A Landau-level droplet of six spin-polarized fermions at L = 21 with Gaussian repulsion: bounds from smaller clusters

Six spin-polarized fermions in the plane are restricted to one Landau level, with orbitals of angular momentum 0, 1, 2, … and total angular momentum L = 21, which leaves 11 states. A pair of relative angular momentum m (odd) has the energy V_m = (3/4)^m, as for a Gaussian potential in the lowest level. Bound the least interaction energy E.

Bounds are rounded outwards (lower ones down, upper ones up), the certificate's constant down, and the first term of each S(x) up. Gaps come from the printed numbers.

The energy is Σ V_m n_m, where n_m ≥ 0 is the mean number of pairs with that m, so conditions on the n_m bound it from below. The m of the 15 pairs sum to 6/2 times the part of L that isn't in the centre of mass, so Σ m n_m ≤ 6·21/2 = 63, a mean m ≤ 21/5. The optimum, on the convex hull of V_m, is n₃ = 6 and n₅ = 9, with V₃ = 27/64 and V₅ = 243/1024, so E ≥ 6·(27/64) + 9·(243/1024) → 4.66.

The guiding-centre structure factor at wave number √x is a mean square. Averaged over directions, that says S(x) = 3 exp(x/2) + Σ n_m L_m(x) ≥ 0, with Laguerre's L_m. With the first term rounded up, that optimum has S(0.8) ≈ 4.48 + 6·(−0.525) + 9·(−0.571) ≈ −3.8. Imposing it at 19 points up to x = 5 gives 5.55, at n₁ ≈ 4.29, n₃ ≈ 0.799, n₅ ≈ 6.53 and n₇ ≈ 3.38 (rounded afterwards). The rounded certificate is V_m ≥ 0.7426 − 0.07 m + 0.27 L_m(0.7) + 0.0012 L_m(4) for m = 1, 3, …, 21, so E ≥ 15·0.7426 − 0.07·63 − 0.27·4.26 − 0.0012·22.17 ≥ 5.55.

Clusters give another bound. Let e_k(M) be the least energy of k particles with angular momentum M. Any k of the six have the same energy per pair as the whole, and a mean internal M ≤ 21(k − 1)/5, so the lower convex hull of e_k over all M ≤ 21 bounds that energy. Only M near the mean are listed, but the hull also takes in the others, bounded by diagonalization or by the hull for k − 1.
k = 3, mean M ≤ 42/5: for M = 4 to 13, e₃ ≥ 2.0039, 1.6463, 1.3463, 1.3463, 1.178, 0.9, 0.9, 0.8222, 0.6023, 0.6023. The one internal state at M = 6 has (9 V₁ + 30 V₃ + 9 V₅)/16. The hull rests on M = 6 and 9, so E ≥ (15/3)·[(1/5)·1.3463 + (4/5)·0.9] ≥ 4.94.
k = 4, mean M ≤ 63/5: for M = 8 to 17, e₄ ≥ 3.253, 2.9164, 2.6189, 2.6189, 2.3539, 2.1856, 1.9264, 1.9264, 1.7992, 1.6661. The hull rests on M = 10 and 14, so E ≥ (15/6)·[(7/20)·2.6189 + (13/20)·1.9264] ≥ 5.42.
k = 5, mean M ≤ 84/5: for M = 12 to 21, e₅ ≥ 5.1223, 4.768, 4.4617, 4.1446, 4.1446, 3.9294, 3.6185, 3.4762, 3.218, 3.218. The hull rests on M = 15 and 20, so E ≥ (15/10)·[(16/25)·4.1446 + (9/25)·3.218] ≥ 5.71.

From above, the best single configuration, in the orbitals 1, 2, 3, 4, 5, 6, has n₁, n₃, …, n₁₅ ≈ 4.38, 3.43, 3.33, 2.21, 1.19, 0.45, 0, 0 and, from all its unrounded n_m, E ≤ 5.93. Diagonalization gives 4.26, 3.44, 3.45, 2.20, 1.18, 0.45, 0.01, 0.0004 and E ≤ 5.87.
bound | largest matrix | E ≥ | gap/5.87 | time
pairs | 1 | 4.66 | 21% | –
pairs and S(x) | 1 | 5.55 | 5.5% | 2 ms
k = 3 | 14 | 4.94 | 16% | 10 ms
k = 4 | 34 | 5.42 | 7.7% | 10 ms
k = 5 | 37 | 5.71 | 2.7% | 10 ms

For L = 18 to 23, the best of these methods, rerun at each L, put E in [6.45, 6.82], [6.16, 6.51], [5.93, 6.21], [5.71, 5.87], [5.49, 5.87], [5.27, 5.63]. So it falls strictly on reaching L = 21, where the lowest state can't be a centre-of-mass excitation.